Three charges, L = 1 with even parity: a lower bound from the local energy, built term by term

Particles 1, 2 and 3 move with masses 1, 2 and 0.5 and charges −1, −1 and 2, and their centre of mass is at rest. The distances of 1 and 2 from 3 are a and b, and from each other u. Throughout, ∇² stands for Σ∇ᵢ²/mᵢ and ∇f·∇g for Σ∇ᵢf·∇ᵢg/mᵢ, summed over the moving particles. E is the lowest level with orbital angular momentum 1 and even parity. In units with ħ = 1, in which the Coulomb energy of unit charges at unit distance is 1,
  H = −∇²/2 + V, with V = −2/a − 2/b + 1/u.
A large variational calculation gives E ≈ −0.277572 (computed), and the continuum for this symmetry starts at −0.2 (the symmetry rules out s orbitals). The task is to prove a lower bound without a basis set.

The configurations are |a − b| ≤ u ≤ a + b. The cosines of the triangle's angles at 1, 2 and 3 are c₁ = (a² + u² − b²)/(2au), c₂ = (b² + u² − a²)/(2bu) and c = (a² + b² − u²)/(2ab). The Cartesian coordinates x₁, y₁, x₂, y₂ are measured from 3. The lowest state with angular momentum 0 about the z axis is unique and has no nodes beyond those that its symmetry forces, so it is χ times a function of a, b and u, where χ = x₁y₂ − y₁x₂. As ∇²χ = 0, ∇²(χf) = χΔf, where Δf = ∇²f + 2∇χ·∇f/χ. Then
  |∇a|² = 3, |∇b|² = 5/2, |∇u|² = 3/2, ∇a·∇b = 2c, ∇a·∇u = c₁, ∇b·∇u = c₂/2, Δa = 12/a, Δb = 10/b, Δu = 6/u.

The local energy of φ = χ exp(−S) is
  W = Hφ/φ = V + ΔS/2 − |∇S|²/2.
For any state ψ of this form, integration by parts gives ⟨ψ|H − W|ψ⟩ = ∫|∇ψ − ψ∇φ/φ|²/2 ≥ 0, so E ≥ inf W (Barta's inequality). Here S must be finite inside the region. It may have cusps, but no kink across a surface, which would add a delta function to W. W is concave in the coefficients of S, so optimizing them is a convex problem with one constraint for each configuration, and only a few constraints are active. Adding a multiple of f to S changes W at the rate Δf/2 − ∇S·∇f. It can raise the best bound by at most its coefficient times the sum of these rates, weighted by the active constraints' Lagrange multipliers. Limits are for ε → 0⁺. Where W diverges, the constraint is that its leading coefficient is not negative, and the rates are those of that coefficient. The rates use the printed coefficients. Multipliers and optimized values are only computed. The multipliers add up to 1, apart from those where W diverges, and negligible ones are left out. “Proved” means that W ≥ the bound, with its denominators cleared, was verified rigorously for all configurations by Bernstein subdivision. Proved bounds are rounded down, and the gaps and their percentages come from the bounds and E as printed.

Start with S = αa + βb + γu, for which
  W = 2(3α − 1)/a + (5β − 2)/b + (3γ + 1)/u − 3α²/2 − 5β²/4 − 3γ²/4 − 2αβc − αγc₁ − βγc₂/2.
With γ = 0, β = 0.4 and α = 0.34, E ≥ −0.65 is proved, which leaves a gap of 0.37 to the computed E.
At the optimum, the active constraints are:
  (1) a = 1/ε + 10, b = 10, u = 1/ε (particle 1 far away, in line on the same side of 3): W → −3α²/2 − 2αβ − αγ − 5β²/4 + βγ/2 − 3γ²/4 + β/2 − 1/5, multiplier 0.5
  (2) a = 10, b = 1/ε + 10, u = 1/ε (particle 2 far away, in line on the same side of 3): W → −3α²/2 − 2αβ + αγ − 5β²/4 − βγ/2 − 3γ²/4 + 3α/5 − 1/5, multiplier 0.5
  (3) a = 10 + ε, b = ε, u = 10 (particle 2 at 3, in line on the same side of 3): εW → 5β − 2, multiplier 0.28
  (4) a = ε, b = 10 + ε, u = 10 (particle 1 at 3, in line on the same side of 3): εW → 6α − 2, multiplier 0.25
Constraint (1) lies on a = 1/ε + ℓ, b = ℓ, u = 1/ε for some ℓ, where
  W → (5β − 2)/ℓ − 3(α + 2β/3 + γ/3)²/2 − 7(β − γ)²/12.

Each new term comes from a scan of simple ones, with constants sized from the variational wave function. Every candidate in turn is added, with all the coefficients roughly optimized, and one is picked by how much of the gap it closes, with a penalty for a long Δf. The other candidates shown are sampled afterwards, favouring those that gain, but leaving out any that beat it or nearly tie. Pairs of the candidates shown are tried too, though some may be skipped. A pair is kept only if it looks clearly better than those tried that include the term picked and have no tiny coefficient. The search also tries dropping a term that it added earlier, or changing any constant in it. These tries are reported only when they are adopted.

Round 1. About 160 candidates are tried for a term δf, including these:
  f = ab/(a + b + u), Δf = (a³ − 3a²b + 19a²u − 6ab² − 16abu + 4au² + 2b³ + 22b²u + 4bu² − 4u³)/(2abu(a + b + u)).
  f = ln(200 + a² + u²), Δf = (9000 + 29a² + 4b² + 35u²)/(200 + a² + u²)².
  f = a²/(b + u), Δf = 30/(b + u) − 10a²/(b(b + u)²) − 6a²/(u(b + u)²) − 4a(2c + c₁)/(b + u)² + 2a²(4 + c₂)/(b + u)³.
One more from the sample is left out, because its weighted sum of rates is unreliable.
With all the coefficients optimized again:
  f | rates at (1), (2), (3), (4) | weighted sum | best δ | bound
  ab/(a + b + u) | −0.59, −0.61, 2.5, 3 | 0.85 | 0.19 | −0.51
  ln(200 + a² + u²) | 0, 0, 0, 0 | 0 | no gain (meaning under about 1% of what is left to gain)
  a²/(b + u) | −2.3, 0, −5, 0 | −2.6 | −0.076 | −0.54
Keep ab/(a + b + u), so that S = αa + βb + γu + δab/(a + b + u).
With δ = 0.2, γ = 0.2, β = 0.3 and α = 0.24, E ≥ −0.52 is proved, which leaves a gap of 0.24.
At the optimum, the active constraints are:
  (1) a = 2/ε, b = 1/ε, u = 1/ε (both far away, in line on the same side of 3): W → −3α²/2 − 2αβ − αγ − αδ − 5β²/4 + βγ/2 − 5βδ/4 − 3γ²/4 + γδ/4 − 5δ²/16, multiplier 1
  (2) a = 0.56ε, b = ε, u = 1.56ε (both at 3, in line on opposite sides of 3): εW → 75α/7 + 5β + 25γ/13 + 53735δ/21294 − 1346/273, multiplier 0.16
  (3) a = 10 + ε, b = ε, u = 10 (particle 2 at 3, in line on the same side of 3): εW → 5β + 5δ/2 − 2, multiplier 0.12

Round 2. About 160 candidates are tried for a term ηf, including these:
  f = ab/(20 + a + b)², Δf = 10a/(b(20 + a + b)²) + 12b/(a(20 + a + b)²) + 4c/(20 + a + b)² − 2a(15 + 4c)/(20 + a + b)³ − 4b(9 + 2c)/(20 + a + b)³ + 3ab(11 + 8c)/(20 + a + b)⁴.
  f = ab/(5 + a + b)², Δf = 10a/(b(5 + a + b)²) + 12b/(a(5 + a + b)²) + 4c/(5 + a + b)² − 2a(15 + 4c)/(5 + a + b)³ − 4b(9 + 2c)/(5 + a + b)³ + 3ab(11 + 8c)/(5 + a + b)⁴.
  f = abu/(100 + a + b + u)³.
  f = ln(5 + a + u), Δf = 12/(a(5 + a + u)) + 6/(u(5 + a + u)) − (9 + 4c₁)/(2(5 + a + u)²).
  f = au/(a + b + u), Δf = (a³ + 11a²b − 3a²u + 2ab² − 8abu − 12au² − 2b³ + 2b²u + 20bu² + 4u³)/(2abu(a + b + u)).
  f = ln(5 + a + b), Δf = 12/(a(5 + a + b)) + 10/(b(5 + a + b)) − (11 + 8c)/(2(5 + a + b)²).
With all the coefficients optimized again:
  f | rates at (1), (2), (3) | weighted sum | best η | bound
  ab/(20 + a + b)² | 0, 0, 0.056 | 0.0067 | no gain
  ab/(5 + a + b)² | 0, 0, 0.22 | 0.026 | no gain
  abu/(100 + a + b + u)³ | 0, 0, 0.00029 | 0.000035 | no gain
  ln(5 + a + u) | 0, 2.5, 0 | 0.4 | 2.6 | −0.338
  au/(a + b + u) | −0.17, 4.1, −1.3 | 0.33 | 0.057 | −0.495
  ln(5 + a + b) | 0, 3.1, 0.33 | 0.54 | 1.1 | −0.308
Keep ln(5 + a + b), so that S = αa + βb + γu + δab/(a + b + u) + η ln(5 + a + b).
With η = 1, δ = 0.55, γ = 0.2, β = 0.15 and α = 0.06, E ≥ −0.31 is proved, which leaves a gap of 0.032.
At the optimum, the active constraints are:
  (1) a = 4.9, b = 4.7, u = 6.6 (87° apart as seen from 3): multiplier 0.69
  (2) a = 21.1, b = 5.6, u = 15.5 (in line on the same side of 3): multiplier 0.31
  (3) a = ε, b = 1/ε + ε, u = 1/ε (particle 1 at 3, particle 2 far away, in line on the same side of 3): εW → 6α + 3δ − 2, multiplier 0.012

Round 3. About 150 candidates are tried for a term ζf, including these:
  f = u²/(5 + a + b), Δf = 15/(5 + a + b) − 12u²/(a(5 + a + b)²) − 10u²/(b(5 + a + b)²) − 2u(2c₁ + c₂)/(5 + a + b)² + u²(11 + 8c)/(5 + a + b)³.
  f = (u − a)²/(2 + b), Δf = −24(u − a)/(a(2 + b)) + 12(u − a)/(u(2 + b)) + (9 − 4c₁)/(2 + b) − 10(u − a)²/(b(2 + b)²) + 2(4c − c₂)(u − a)/(2 + b)² + 5(u − a)²/(2 + b)³.
  f = b²/(20 + b), Δf = 25/(20 + b) − 20b/(20 + b)² + 5b²/(20 + b)³.
  f = ln(300 + u²), Δf = 15/(300 + u²) − 6u²/(300 + u²)².
  f = au/(a + u), Δf = (6a⁴ + 5a³u − 2ab²u + 8au³ + 12u⁴)/(au(a + u)³).
  f = au/(10 + a + b + u).
  f = (b − u)/(10 + a), Δf = 10/(b(10 + a)) − 6/(u(10 + a)) − 12(b − u)/(a(10 + a)²) + 2(c₁ − 2c)/(10 + a)² + 6(b − u)/(10 + a)³.
The rates are left out, because not all their weighted sums are reliable.
With all the coefficients optimized again:
  f | best ζ | bound
  u²/(5 + a + b) | 0.027 | −0.307
  (u − a)²/(2 + b) | −0.0027 | −0.307
  b²/(20 + b) | 0.023 | −0.307
  ln(300 + u²) | 4.3 | −0.300
  au/(a + u) | no gain
  au/(10 + a + b + u) | 0.030 | −0.307
  (b − u)/(10 + a) | 0.26 | −0.307
Keep ln(300 + u²), so that S = αa + βb + γu + δab/(a + b + u) + η ln(5 + a + b) + ζ ln(300 + u²).
With ζ = 4, η = 1.2, δ = 0.6, γ = −0.001, β = 0.13 and α = 0.036, E ≥ −0.301 is proved, which leaves a gap of 0.023.
At the optimum, the active constraints are:
  (1) a = 4.3, b = 4.2, u = 5.5 (81° apart as seen from 3): multiplier 0.51
  (2) a = 17.8, b = 5.7, u = 15.7 (60° apart as seen from 3): multiplier 0.49
  (3) a = ε, b = 1/ε + ε, u = 1/ε (particle 1 at 3, particle 2 far away, in line on the same side of 3): εW → 6α + 3δ − 2, multiplier 0.012

Round 4. About 150 candidates are tried for a term κf, including these:
  f = (u − a)³/(20 + b)², Δf = −36(u − a)²/(a(20 + b)²) + 18(u − a)²/(u(20 + b)²) + 3(9 − 4c₁)(u − a)/(20 + b)² − 20(u − a)³/(b(20 + b)³) + 6(4c − c₂)(u − a)²/(20 + b)³ + 15(u − a)³/(20 + b)⁴.
  f = (a − b)²/(30 + u), Δf = 24(a − b)/(a(30 + u)) − 20(a − b)/(b(30 + u)) + (11 − 8c)/(30 + u) − 6(a − b)²/(u(30 + u)²) + 2(a − b)(c₂ − 2c₁)/(30 + u)² + 3(a − b)²/(30 + u)³.
  f = b/(20 + a + u), Δf = 10/(b(20 + a + u)) − (4c + c₂)/(20 + a + u)² − 12b/(a(20 + a + u)²) − 6b/(u(20 + a + u)²) + b(9 + 4c₁)/(20 + a + u)³.
  f = ab/(30 + a + b + u).
  f = ab/(5 + a + b)².
  f = ln(100 + a² + b² + u²), Δf = 2(3500 + 24a² + 27b² + 33u²)/(100 + a² + b² + u²)².
  f = ln(200 + b²), Δf = 25/(200 + b²) − 10b²/(200 + b²)².
With all the coefficients optimized again:
  f | rates at (1), (2), (3) | weighted sum | best κ | bound
  (u − a)³/(20 + b)² | 0.017, −0.014, −18 | −0.21 | −0.0062 | −0.2989
  (a − b)²/(30 + u) | 0.14, −0.13, −12 | −0.14 | −0.051 | −0.2968
  b/(20 + a + u) | 0.0044, −0.0030, 0 | 0.00077 | 0.82 | −0.2995
  ab/(30 + a + b + u) | 0.053, −0.093, 3 | 0.017 | 0.28 | −0.2970
  ab/(5 + a + b)² | −0.0035, −0.0047, 0 | −0.0041 | −3.6 | −0.2911
  ln(100 + a² + b² + u²) | 0.074, −0.043, 0 | 0.017 | 0.62 | −0.2925
  ln(200 + b²) | 0.018, −0.0041, 0 | 0.0072 | 0.37 | −0.2974
Keep ab/(5 + a + b)², so that S = αa + βb + γu + δab/(a + b + u) + η ln(5 + a + b) + ζ ln(300 + u²) + κab/(5 + a + b)².
With κ = −3.6, ζ = 4, η = 1.7, δ = 0.79, γ = 0.002, β = 0.072 and α = −0.005, E ≥ −0.2915 is proved, which leaves a gap of 0.014.
At the optimum, the active constraints are:
  (1) a = 13.5, b = 5.4, u = 12.5 (68° apart as seen from 3): multiplier 0.48
  (2) a = 5.1, b = 4.3, u = 5.8 (76° apart as seen from 3): multiplier 0.45
  (3) a = 1.2, b = 13.3, u = 14.5 (in line on opposite sides of 3): multiplier 0.04
  (4) a = 1/ε, b = 2/ε, u = 1/ε (both far away, in line on the same side of 3): W → −3α²/2 − 2αβ + αγ − 3αδ/2 − 5β²/4 − βγ/2 − βδ − 3γ²/4 + γδ/2 − 3δ²/8, multiplier 0.03

Round 5. About 140 candidates are tried for a term νf, including these:
  f = au/(20 + a + u), Δf = 6a/(u(20 + a + u)) + 12u/(a(20 + a + u)) + 2c₁/(20 + a + u) − a(9 + 2c₁)/(20 + a + u)² − 2u(9 + c₁)/(20 + a + u)² + au(9 + 4c₁)/(20 + a + u)³.
  f = bu/(b + u), Δf = −(a²bu − 6b⁴ − 4b³u − 6bu³ − 10u⁴)/(bu(b + u)³).
  f = (b − u)²/(3 + a), Δf = 20(b − u)/(b(3 + a)) − 12(b − u)/(u(3 + a)) + 2(4 − c₂)/(3 + a) − 12(b − u)²/(a(3 + a)²) + 4(b − u)(c₁ − 2c)/(3 + a)² + 6(b − u)²/(3 + a)³.
  f = au/(5 + a + u), Δf = 6a/(u(5 + a + u)) + 12u/(a(5 + a + u)) + 2c₁/(5 + a + u) − a(9 + 2c₁)/(5 + a + u)² − 2u(9 + c₁)/(5 + a + u)² + au(9 + 4c₁)/(5 + a + u)³.
  f = ln(50 + a² + u²), Δf = (2250 + 29a² + 4b² + 35u²)/(50 + a² + u²)².
  f = ln(100 + a² + b² + u²).
  f = (b − u)²/(5 + b + u), Δf = 20(b − u)/(b(5 + b + u)) − 12(b − u)/(u(5 + b + u)) + 2(4 − c₂)/(5 + b + u) − 10(b − u)²/(b(5 + b + u)²) − 6(b − u)²/(u(5 + b + u)²) − 4(b − u)/(5 + b + u)² + 2(4 + c₂)(b − u)²/(5 + b + u)³.
With all the coefficients optimized again:
  f | rates at (1), (2), (3), (4) | weighted sum | best ν | bound
  au/(20 + a + u) | −0.12, 0.054, 1.6, −0.24 | 0.024 | no gain
  bu/(b + u) | −0.15, −0.012, −0.024, 0.049 | −0.077 | −0.022 | −0.2902
  (b − u)²/(3 + a) | 0.34, 0.42, −0.54, −1.3 | 0.29 | 0.0058 | −0.2897
  au/(5 + a + u) | −0.16, 0.050, 2.7, −0.24 | 0.047 | no gain
  ln(50 + a² + u²) | −0.042, 0.052, −0.013, 0 | 0.0027 | 0.17 | −0.2909
  ln(100 + a² + b² + u²) | −0.033, 0.056, 0.021, 0 | 0.010 | 0.48 | −0.2881
  (b − u)²/(5 + b + u) | 0.24, 0.24, 0.022, −0.81 | 0.20 | 0.0066 | −0.2905
Keep ln(100 + a² + b² + u²), so that S = αa + βb + γu + δab/(a + b + u) + η ln(5 + a + b) + ζ ln(300 + u²) + κab/(5 + a + b)² + ν ln(100 + a² + b² + u²).
With ν = 0.5, κ = −2.4, ζ = 4.2, η = 1.45, δ = 0.8, γ = −0.05, β = 0.056 and α = −0.0314, E ≥ −0.2885 is proved, which leaves a gap of 0.011.

In all, S = −0.0314a + 0.056b − 0.05u + 0.8ab/(a + b + u) + 1.45 ln(5 + a + b) + 4.2 ln(300 + u²) − 2.4ab/(5 + a + b)² + 0.5 ln(100 + a² + b² + u²)
gives E ≥ −0.2885. The gap is 2.9% of the first one, and 14% of the binding energy. Optimized, all the terms give −0.2881, and leaving out one that was added earlier would give:
  without ab/(a + b + u): −0.63
  without ln(5 + a + b): −0.51
  without ln(300 + u²): −0.2968
  without ab/(5 + a + b)²: −0.2925